Borromean windows of AAABB and its parts, in barrier-ringed wells

Particles move in the three-dimensional continuum at zero total momentum, with H = Σkᵢpᵢ² + gΣxᵢⱼ v(rᵢⱼ), p = −i∇ and v(r) = −exp(−r²) + 0.3 exp(−(r/2)²). Here k = ħ²/2m is 1/10 for A and 1 for B, and x is 0 for AA, 1 for AB and 0 for BB. Like particles are bosons. For AAB, ABB, AAAB, AABB and AAABB, numbered as written, bound the critical g above which H has negative spectrum. Which can be bound while none of their parts is?

Bounds are rounded outwards (lower ones down, upper ones up), which can only narrow a proved window. The table's ratios come from the printed bounds, and are also rounded outwards.

Counting nodes at zero energy shows that p² + gv first binds at g₀ ∈ [8.9724, 8.9725]. So a pair binds at g₀(kᵢ + kⱼ)/x, which is in [9.869, 9.870] for AB.
If the kinetic energy T is at least Σaᵢⱼpᵢⱼ², with each pᵢⱼ conjugate to rᵢⱼ, then H ≥ 0 for g ≤ g₀ min(a/x). The naive shares (kᵢ + kⱼ)/(number of bodies − 1) drop each pair's overall motion, and Hall and Post's (kᵢ + kⱼ)(mᵢ + mⱼ)/Σm do not. Better still, take a simplex with squared edges Dᵢⱼ, put (Dⱼₗ − Dᵢₗ)/2Dᵢⱼ of each spectator's pₗ into pᵢⱼ, match T whenever pᵢ = −pⱼ and the rest vanish, and tune D until a is nearly proportional to x. Shares and their equations are exact rationals, used unrounded, and decimals of a/x are rounded down. In the other direction, a trial state has negative energy above g = ⟨T⟩/⟨−Σxv⟩.

AAB. For AB, the naive a/x = 11/20 gives 4.934, and Hall and Post's 0.5761 gives 5.168. Edges D₁₂ = 10 and D₁₃ = 14 give p₁₂ = (p₁ − p₂)/2 and p₁₃ = (p₁ − p₃)/2 + (1/7)p₂. Matching needs
a₁₂ + (25/98) a₁₃ = 0.2
(1/4) a₁₂ + 1.4133 a₁₃ ≈ 1.1
so T ≈ 0.001512 p₁₂² + 0.7781 (p₁₃² + p₂₃²). Now a/x ≥ 0.7780, and nothing binds up to 6.980.

ABB. For AB, the naive a/x = 11/20 gives 4.934, and Hall and Post's 1.008 gives 9.044. Edges D₁₂ = 32 and D₂₃ = 61 give p₁₂ = (p₁ − p₂)/2 + (29/64)p₃ and p₂₃ = (p₂ − p₃)/2. Matching needs
1.0022 a₁₂ + (1/4) a₂₃ ≈ 1.1
1.8169 a₁₂ + a₂₃ ≈ 2
so T ≈ 1.095 (p₁₂² + p₁₃²) + 0.01060 p₂₃². Now a/x ≥ 1.094, and nothing binds up to 9.815.

AAAB. For AB, the naive a/x = 11/30 gives 3.289, and Hall and Post's 0.3903 gives 3.501. Edges D₁₂ = 19 and D₁₄ = 24 give p₁₂ = (p₁ − p₂)/2 and p₁₄ = (p₁ − p₄)/2 + (5/48)(p₂ + p₃). Matching needs
(3/2) a₁₂ + 0.3134 a₁₄ ≈ 0.2
(1/2) a₁₂ + 1.7300 a₁₄ ≈ 1.1
so T ≈ 0.0005340 (p₁₂² + p₁₃² + p₂₃²) + 0.6357 (p₁₄² + p₂₄² + p₃₄²). Now a/x ≥ 0.6356, and nothing binds up to 5.702.

AABB. For AB, the naive a/x = 11/30 gives 3.289, and Hall and Post's 11/20 gives 4.934. Edges D₁₂ = 31, D₁₃ = 58 and D₃₄ = 98 give p₁₂ = (p₁ − p₂)/2, p₁₃ = (p₁ − p₃)/2 + (27/116)p₂ + (10/29)p₄ and p₃₄ = (p₃ − p₄)/2. Matching needs
a₁₂ + 0.2857 a₁₃ ≈ 0.2
(1/4) a₁₂ + 1.5736 a₁₃ + (1/4) a₃₄ ≈ 1.1
2.8549 a₁₃ + a₃₄ ≈ 2
so T ≈ 0.0007164 p₁₂² + 0.6976 (p₁₃² + p₁₄² + p₂₃² + p₂₄²) + 0.008408 p₃₄². Now a/x ≥ 0.6975, and nothing binds up to 6.258.

AAABB. For AB, the naive a/x = 11/40 gives 2.467, and Hall and Post's 0.3781 gives 3.392. Edges D₁₂ = 52, D₁₄ = 86 and D₄₅ = 135 give p₁₂ = (p₁ − p₂)/2, p₁₄ = (p₁ − p₄)/2 + (17/86)(p₂ + p₃) + (49/172)p₅ and p₄₅ = (p₄ − p₅)/2. Matching needs
(3/2) a₁₂ + 0.3656 a₁₄ ≈ 0.2
(1/2) a₁₂ + 2.0350 a₁₄ + (1/4) a₄₅ ≈ 1.1
3.6963 a₁₄ + a₄₅ ≈ 2
so T ≈ 0.001902 (p₁₂² + p₁₃² + p₂₃²) + 0.5392 (p₁₄² + p₁₅² + p₂₄² + p₂₅² + p₃₄² + p₃₅²) + 0.006847 p₄₅². Now a/x ≥ 0.5392, and nothing binds up to 4.837.

Sums of correlated Gaussians (their number and time in brackets) give upper bounds. The last column is the critical g relative to the g at which one of the cluster's pairs first binds, so it is at most 1.
cluster | critical g ≥ | ≤, small basis | ≤, large basis | ratio
AAB | 6.980 | 7.298 (8, 0.1 s) | 7.297 (32, 1.2 s) | [0.707, 0.740]
ABB | 9.815 | 9.884 (8, 0.1 s) | 9.868 (32, 1.2 s) | [0.994, 1.000]
AAAB | 5.702 | 6.034 (6, 0.2 s) | 6.034 (28, 4.2 s) | [0.577, 0.612]
AABB | 6.258 | 6.559 (10, 0.4 s) | 6.558 (48, 8.5 s) | [0.634, 0.665]
AAABB | 4.837 | 5.143 (6, 0.6 s) | 5.142 (28, 14 s) | [0.490, 0.522]
AAB is bound with no bound part for 7.297 < g ≤ 9.869. ABB is bound with no bound part for 9.868 < g ≤ 9.869. AAAB is bound with no bound part for 6.034 < g ≤ 6.980. AABB is bound with no bound part for 6.558 < g ≤ 6.980. AAABB is bound with no bound part for 5.142 < g ≤ 5.702.